A one-dimensional cluster A₃BC with contact forces

The real line holds three bosons A of mass 5, one particle B of mass 1 and one particle C of mass 5. H = Σpᵢ²/2mᵢ + Σgᵢⱼδ(xᵢ − xⱼ) over ten pairs (ħ = 1), where g(AA) = 1, g(AB) = −1, g(AC) = −3 and g(BC) = 1. Is A₃BC stable, and where is the bottom E of its spectrum?

Decimal bounds are rounded outwards (lower ones down, upper ones up). Percentages come from the printed bounds.

A pair of reduced mass μ has the cusp exp(−κ|x|), with κ = −μg: κ(AA) = −1 × 5/2 = −5/2, κ(AB) = 1 × 5/6 = 5/6, κ(AC) = 3 × 5/2 = 15/2 and κ(BC) = −1 × 5/6 = −5/6. So AB is bound at −½ × 5/6 × 1 = −5/12 and AC is bound at −½ × 15/2 × 3 = −45/4.

Hall–Post: the internal kinetic energy is the sum of the pairs' relative ones with weights (mᵢ + mⱼ)/21, and each weight divides that pair's energy. Dropping the AA and BC repulsion leaves E ≥ −3 × (5/12)/(2/7) − 3 × (45/4)/(10/21) = −301/4 = −75.2500.

Barta: E is at least the least Hψ/ψ of any positive ψ. The product ψ of the ten cusps cancels every δ, and decays in each gap at the rate a = Σκ of the pairs spanning it. With vᵢ = −∂ᵢ ln ψ/mᵢ, the ten orderings up to reflection have
ordering | a | v | Hψ/ψ = −Σ½mv² | probability, rounded to sum to 1
AAABC | 10/3, 35/3, 25, 65/3 | −2/3, −5/3, −8/3, 10/3, 13/3 | −235/3 | 0.0027
AAACB | 10/3, 35/3, 25, 5/3 | −2/3, −5/3, −8/3, 14/3, 5/3 | −245/3 | 0.0346
AABAC | 10/3, 35/3, 10, 65/3 | −2/3, −5/3, 5/3, −7/3, 13/3 | −70 | 0.0066
AABCA | 10/3, 35/3, 10, 10/3 | −2/3, −5/3, 5/3, 4/3, 2/3 | −15 | 0.0432
AACAB | 10/3, 35/3, 10/3, 5/3 | −2/3, −5/3, 5/3, 1/3, 5/3 | −50/3 | 0.2594
AACBA | 10/3, 35/3, 10/3, 10/3 | −2/3, −5/3, 5/3, 0, 2/3 | −145/9 | 0.1297
ABAAC | 10/3, 10/3, 10, 65/3 | −2/3, 0, −4/3, −7/3, 13/3 | −595/9 | 0.0233
ABACA | 10/3, 10/3, 10, 10/3 | −2/3, 0, −4/3, 4/3, 2/3 | −100/9 | 0.1513
ACAAB | 10/3, 10, 10/3, 5/3 | −2/3, −4/3, 4/3, 1/3, 5/3 | −35/3 | 0.3026
BAAAC | 5/3, 10/3, 10, 65/3 | −5/3, −1/3, −4/3, −7/3, 13/3 | −200/3 | 0.0466
The least value, in AAACB, proves E ≥ −245/3 ≥ −81.6667. The probabilities go as 1/Πa, and averaging with their unrounded values gives E ≤ −184160/9021 ≤ −20.4145.

The v need not be a gradient. Squaring ∂ᵢ + mᵢvᵢ proves E ≥ −max Σ½mv² whenever the separation speeds of two neighbours, before and after their exchange, add up to at least −2g: −2 for AA, 2 for AB, 6 for AC and −2 for BC. The optimum rounds to this, with v reversed and negated in mirror images.
ordering | v | Σ½mv²
AAABC | 0, −0.98, −1.98, 2.42, 2.46 | 30.2592
AAACB | 0, −0.93, −1.93, 2.73, 0.69 | 30.3448
AABAC | −0.34, −1.34, 1.03, −1.37, 2.86 | 30.4497
AABCA | −1.11, −2.11, 0.75, 0.66, 2.43 | 30.343
AACAB | −1.18, −2.18, 0.82, 2.16, 1.85 | 30.41825
AACBA | −1.18, −2.18, 1.52, −0.39, 1.92 | 30.43005
ABAAC | −1.01, −0.1, −0.47, −1.47, 2.96 | 30.41375
ABACA | −1.81, −0.56, −1.42, 0.88, 2.45 | 30.3303
ACAAB | −2.36, −1, 2, 1, 1.75 | 30.45525
BAAAC | −0.95, 0.14, −0.86, −1.86, 2.78 | 30.31925
In ACAAB, for instance, AC has 1.36 + 4.64 = 6 with CAAAB, CA has 3 + 3 = 6 with AACAB, AA has 2 × (−1) = −2 and AB has 0.75 + 1.25 = 2 with ACABA. Hence E ≥ −30.45525.

For an upper bound, let the rate in a gap depend freely on the two groups that it separates: a = 7 for A–A₂BC, 1.8 for B–A₃C, 17.9 for C–A₃B, 14.1 for A₂–ABC, 7.1 for AB–A₂C, 12.9 for AC–A₂B and 20.4 for BC–A₃.
ordering | probability | v | Σ½mv² | contacts Σga
AAABC | 0.0093 | −1.4, −1.42, −1.26, 2.5, 3.58 | 49.08 | 7 + 14.1 − 20.4 + 17.9 = 18.6
AAACB | 0.0928 | −1.4, −1.42, −1.26, 3.72, 1.8 | 50.13 | 7 + 14.1 − 61.2 + 1.8 = −38.3
AABAC | 0.0148 | −1.4, −1.42, 1.2, −1, 3.58 | 45.20 | 7 − 14.1 − 12.9 − 53.7 = −73.7
AABCA | 0.0378 | −1.4, −1.42, 1.2, 1.18, 1.4 | 19.04 | 7 − 14.1 + 12.9 − 21 = −15.2
AACAB | 0.2668 | −1.4, −1.42, 1.4, 1.06, 1.8 | 19.27 | 7 − 42.3 − 21.3 − 1.8 = −58.4
AACBA | 0.0686 | −1.4, −1.42, 1.4, 0.1, 1.4 | 19.75 | 7 − 42.3 + 7.1 − 7 = −35.2
ABAAC | 0.0293 | −1.4, −0.1, −1.16, −1, 3.58 | 42.81 | −7 − 7.1 + 12.9 − 53.7 = −54.9
ABACA | 0.0750 | −1.4, −0.1, −1.16, 1.18, 1.4 | 16.65 | −7 − 7.1 − 38.7 − 21 = −73.8
ACAAB | 0.2916 | −1.4, −1.18, 1.16, 1.06, 1.8 | 16.17 | −21 − 38.7 + 7.1 − 1.8 = −54.4
BAAAC | 0.1140 | −1.8, −1.06, −1.16, −1, 3.58 | 42.33 | −1.8 + 7.1 + 12.9 − 53.7 = −35.5
The unrounded entries give E ≤ −25.0514, and sums of 3, 8 and 24 such functions, with identical particles told apart and then symmetrized, give −26.0638, −26.3681 and −26.5050 (2.9 s).

Against E ≤ −26.5050, relative gaps are 184% for Hall–Post, 208% for Barta and 15% for the unrounded v, whose bound is −30.3873 (30 ms). Dropping the AA repulsion lowers that to −39.519. Dropping the BC repulsion lowers that to −31.746.

The same bound on the fragments gives thresholds of at least −29.2848 for B + A₃C, at least −21.4872 for A + A₂BC, at least −21.4773 for AB + A₂C, at least −12.2537 for AC + A₂B, at least −11.2571 for A₂ + ABC, at least −1.5432 for C + A₃B and 0 for BC + A₃. The upper bound is not below the value for B + A₃C, so stability is left open.